Casimir bounds for Cu₈ as a triply bridged double cubane

All 8 sites are Cu²⁺ (s = 1/2). H = Σ J Sᵢ·Sⱼ over 15 bonds (model values, cm⁻¹):
J = 40 on 1–2, 1–3, 1–4, 5–8, 6–8, 7–8
J = −20 on 2–7, 3–6, 4–5
J = 10 on 2–3, 2–4, 3–4, 5–6, 5–7, 6–7
Bound E₀, the lowest of its 256 energies, by splitting H into solvable pieces.

Bounds are rounded outwards (lower ones down, upper ones up). Gaps, the slack and its shares come from the printed numbers.

If H is a sum of pieces, E₀ is at least the sum of their lowest eigenvalues. S(A) sums the spins on the sites A, so S(A)² = Σ s(s+1) + 2Σ Sᵢ·Sⱼ. Two such spins of sizes a and b, coupled to c (written a ⊗ b → c), have S(A)·S(B) = [c(c+1) − a(a+1) − b(b+1)]/2. Images are under the 12 symmetries generated by (3 4)(5 6), (2 3)(6 7) and (1 8)(2 5)(3 6)(4 7).

Minimizing each bond, E₀ ≥ −6×40×(1/2)×(1/2 + 1) − 6×10×(1/2)×(1/2 + 1) − 3×20×(1/2)×(1/2) = −240. That would need S₁·S(2,3,4) = −3×0.75 = −2.25, below its minimum −1.25.

A star is a site with some of its neighbours. A linear program shares the couplings among stars:
  35 S₁·S(2,3,4) ≥ −35×(1/2)×(3/2 + 1) = −43.75; likewise S₈·S(5,6,7)
  5 S₂·S(1,3,4) ≥ −5×(1/2)×(3/2 + 1) = −6.25; likewise S₃·S(1,2,4), S₄·S(1,2,3), S₅·S(6,7,8), S₆·S(5,7,8) and S₇·S(5,6,8)
  −20 S₂·S₇ ≥ −20×(1/2)×(1/2) = −5; likewise S₃·S₆ and S₄·S₅
Pairs in several pieces get their full J: 35 + 5 = 40 on 1–2; 2×5 = 10 on 2–3 (and pairs equivalent by symmetry). So E₀ ≥ −2×43.75 − 6×6.25 − 3×5 = −140. No weights do better: ⟨Sᵢ·Sⱼ⟩ = −5/12 on 1–2, 1–3, 1–4, 2–3, 2–4, 3–4, 5–6, 5–7, 5–8, 6–7, 6–8, 7–8; 0.25 on 2–7, 3–6, 4–5 obeys all such inequalities at this energy. But it makes S(1,2,3,4)² = 3 + 2×(−6×5/12) = −2, below its minimum 0.

Adding triangles and tetrahedra:
  20 S₁·S(2,3,4) ≥ −20×(1/2)×(3/2 + 1) = −25; likewise S₈·S(5,6,7)
  5 S(1,2,3)² ≥ 5×(1/2)×(3/2) = 3.75; likewise S(1,2,4)², S(1,3,4)², S(5,6,8)², S(5,7,8)² and S(6,7,8)²
  −20 S₂·S₇ ≥ −20×(1/2)×(1/2) = −5; likewise S₃·S₆ and S₄·S₅
Pairs in several pieces get their full J: 20 + 2×10 = 40 on 1–2 (and pairs equivalent by symmetry). Subtract the squares' s(s+1) terms, 90×0.75 = 67.5. So E₀ ≥ −2×25 + 6×3.75 − 3×5 − 67.5 = −110. Bicliques such as S(1,2)·S(3,4) gain nothing.

S(A)², S(B)² and S(A)·S(B) commute, so mixed pieces are solvable too, bonded or not:
  40 S₁·S(2,3,4) + 5 S(2,3,4)² is least at 1/2 ⊗ 3/2 → 1: 40×(−1.25) + 5×3.75 = −31.25 [2 images]
  −20 S₂·S₇ ≥ −20×(1/2)×(1/2) = −5; likewise S₃·S₆ and S₄·S₅
Subtract the squares' s(s+1) terms, 30×0.75 = 22.5. So E₀ ≥ −2×31.25 − 3×5 − 22.5 = −100.

Any state's mean energy bounds E₀ from above. A collinear state with 2…7 down frustrates 2–3, 2–4, 3–4, 5–6, 5–7, 6–7 and gives −6×10 − 3×5 + 6×2.5 = −60. In a coupled state Sᵢ acts as gᵢS(A) (projection theorem), with g = 1 at first. Joining A to B adds the energy K times the product S(A)·S(B), where K = Σ J gᵢgⱼ over the bonds between them:
  Align S(2,3,4) to 3/2: g = 1/3, inner bonds 3×10×0.25 = 7.5.
  Align S(5,6,7) to 3/2: g = 1/3, inner bonds 3×10×0.25 = 7.5.
  S(5,6,7) with S₈, 3/2 ⊗ 1/2 → 1: product (2 − 3.75 − 0.75)/2 = −1.25, K = 3×40×(1/3) = 40, energy −50; g scales by (3.75 − 1.25)/2 = 5/4 and −1/4.
  S₁ with S(2,3,4), 1/2 ⊗ 3/2 → 1: product (2 − 0.75 − 3.75)/2 = −1.25, K = 3×40×(1/3) = 40, energy −50; g scales by (0.75 − 1.25)/2 = −1/4 and 5/4.
  S(1,2,3,4) with S(5,6,7,8), 1 ⊗ 1 → 2: product (6 − 2 − 2)/2 = 1, K = −3×20×(5/12)×(5/12) = −125/12, energy −125/12.
So E₀ ≤ 2×7.5 − 2×50 − 125/12 = −1145/12, with S = 2.

method | certified E₀ | relative gap to −96.274
15 bonds | ≥ −240.000 | 149%
+ 74 stars | ≥ −140.000 | 45%
+ 10 triangles and tetrahedra | ≥ −110.000 | 14%
+ 9 bicliques | ≥ −110.000 | 14%
5 pieces as above | ≥ −100.000 | 3.9%
SDP, ⟨O†O⟩ ≥ 0 for O linear in the spins (6 moments, <0.1 s) | ≥ −180.001 | 87%
SDP, O quadratic (34 moments, <0.1 s) | ≥ −96.973 | 0.73%
collinear | ≤ −60.000 | 38%
coupled | ≤ −95.416 | 0.89%
diagonalization (blocks ≤ 28, <0.1 s) | −96.275 to −96.274 | 0

Uncertified ⟨Sᵢ·Sⱼ⟩, averaged over images, in the ground state (coupled state in brackets): −0.414 (−0.417) on 1–2, 0.250 (0.250) on 2–3, 0.199 (0.174) on 2–7. The last split's slack, −96.274 + 100 = 3.726, divides among its pieces by how far their means in that state (from unrounded correlations) exceed their minima:
piece | mean | minimum | share with images
−20 S₂·S₇ | −3.99 | −5 | 81%
40 S₁·S(2,3,4) + 5 S(2,3,4)² | −30.90 | −31.25 | 19%

Diagonalization finds S = 2 for the ground state. It puts other total spins, led by 1, above −89.282, so at least 6.992 cm⁻¹ higher.